The Hartree–Fock weight in furazan, from energy moments

Furazan, C₂H₂N₂O, is the planar ring O–N–CH–CH–N, numbered 1 to 5 in that order. The ring atoms lie on a circle in the yz plane, with z pointing from its centre to O1 and numbers increasing from +z towards +y, and outside bonds are radial. Its bonds, and their symmetric copies, are O1–N2 = 1.36, N2–C3 = 1.30, C3–C4 = 1.44 and C–H = 1.09 Å. Ĥ is the Coulomb Hamiltonian of 6 π electrons (30 more are frozen) in 5 orbitals: π₁² π₂² π₃² of Hartree–Fock (RHF) in cc-pVDZ, and the 2 virtual π combinations closest to the STO-3G space. Its rounded integrals define a finite-basis problem, not the continuum one. Energies are in mEh, with totals counted from E(RHF) = −260.562 Eh. The Fock levels are π₁ −695 (54% on O1), π₂ −452 (34% on O1), π₃ −431 (36% each on N2 and N5), π₄ 167 (30% each on N2 and N5) and π₅ 299 (36% each on C3 and C4). Percentages are uncertified weights of orbitals on atoms and, below, of vectors in excitations i → a of the RHF determinant (only the largest are listed).

ψ is the lowest of 28 ¹A₁ states (in C₂v), with energy E₀. Bound w = |⟨Φ|ψ⟩|², for the RHF determinant Φ, from its Lanczos coefficients a_k (diagonal) and b_k, which encode its energy moments, and a sharp floor under the second level. Bounds are rounded outwards. Widths are taken from the printed bounds; other table entries, intermediate steps and diagnostics use unrounded values.

As exceptions, (V/D)², the share of the variance and the share of the slack come from the printed numbers.

The second ¹A₁ level (46% π₂ → π₄), rounded down, is β = 251. A verified Cholesky factorization of Ĥ − β plus a rank-one term proves that only ψ lies below it (this step needs the whole matrix, and is not timed below). So w is Φ's whole weight below 251. These are the heaviest excitations in ψ, each with the norm V and mean energy D of its part of ĤΦ, and the first-order weight (V/D)² (all uncertified):
excitation | coupling V | energy D | (V/D)² | weight in ψ
π₃² → π₄² | 99 | 636 | 0.024 | 0.025
π₂ π₃ → π₄ π₅ | 108 | 891 | 0.015 | 0.023
π₁ π₃ → π₄ π₅ | 84 | 1182 | 0.0051 | 0.0091
π₂² → π₄² | 79 | 763 | 0.011 | 0.0057
π₂² → π₅² | 60 | 992 | 0.0037 | 0.0047

Their V² make up 77% of the variance, b₁² = 223.58². With a₁ = 0, Cantelli's inequality gives w ≥ 251²/(251² + 223.58²) ≈ 0.557. Next, a₂ = 850.09, so the Ritz values are 425.045 ∓ √(425.045² + 223.58²) = −55.22 and 905.31. As E₀ is below the first, averaging (Ĥ − 905.31)² in Φ gives w ≤ (223.58² + 905.31²)/960.53² ≈ 0.943 (Gauss). For the other side, the pivots of the Lanczos matrix minus β start from d₁ = −251, with d₂ = 850.09 − 251 + 223.58²/251 = 798.2. Closing the chain with a* = β + b₂²/d₂ = 251 + 357.33²/798.2 = 411.0 makes β an eigenvalue, with the levels −75.4, 251 and 1085.4 (Gauss–Radau) and the lowest eigenvector (1, −0.3372, 0.2478). No spectrum with these moments has less weight below β (Chebyshev–Markov–Stieltjes), so w ≥ 1/(1 + 0.3372² + 0.2478²) ≈ 0.850.

Repeating this for 7 steps (0.3 ms to find a_k and b_k), the lowest levels also enclose E₀ (Lehmann, Ritz). The last column uses the uncertified w = 0.92228:
k | a_k | b_k | d_k | a* | E₀ ≥ | E₀ ≤ | w ≥ | w ≤ | width/(1 − w)
1 | 0 | 224 | −251 | 52 | −199.2 | 0 | 0.557 | 1 | 5.7
2 | 850 | 357 | 798 | 411 | −75.5 | −55.2 | 0.850 | 0.943 | 1.2
3 | 1420 | 643 | 1009 | 661 | −64.6 | −60.6 | 0.904 | 0.928 | 0.31
4 | 1951 | 705 | 1290 | 636 | −62.28 | −61.59 | 0.9187 | 0.9239 | 0.067
5 | 1546 | 481 | 910 | 505 | −61.901 | −61.805 | 0.92176 | 0.92264 | 0.011
6 | 1127 | 455 | 622 | 584 | −61.860 | −61.842 | 0.92217 | 0.92237 | 0.0026
7 | 1212 | 438 | 628 | 557 | −61.8520 | −61.8491 | 0.922254 | 0.922293 | 0.00050

At k = 3, 76% of the slack is in the lower bound, whose spectrum puts 0.042 at 251. The true second level has 2.5×10⁻⁶, and the heaviest excited levels have 0.032 at 605 (32% π₃² → π₄²), 0.018 at 742 (37% π₂ π₃ → π₄ π₅) and 0.012 at 1021 (42% π₁ π₃ → π₄ π₅), uncertified. Lowering β to 95 or 1 would leave w ≥ 0.856 or 0.641. Knowing E₀ = −61.85 would give Eckart's w ≥ 251/312.85 ≈ 0.802, and Gordon's w ≤ 1/(1 + (61.85/223.58)²) ≈ 0.929, and then [0.910, 0.924] at k = 2, [0.9200, 0.9226] at k = 3 and [0.92186, 0.92234] at k = 4.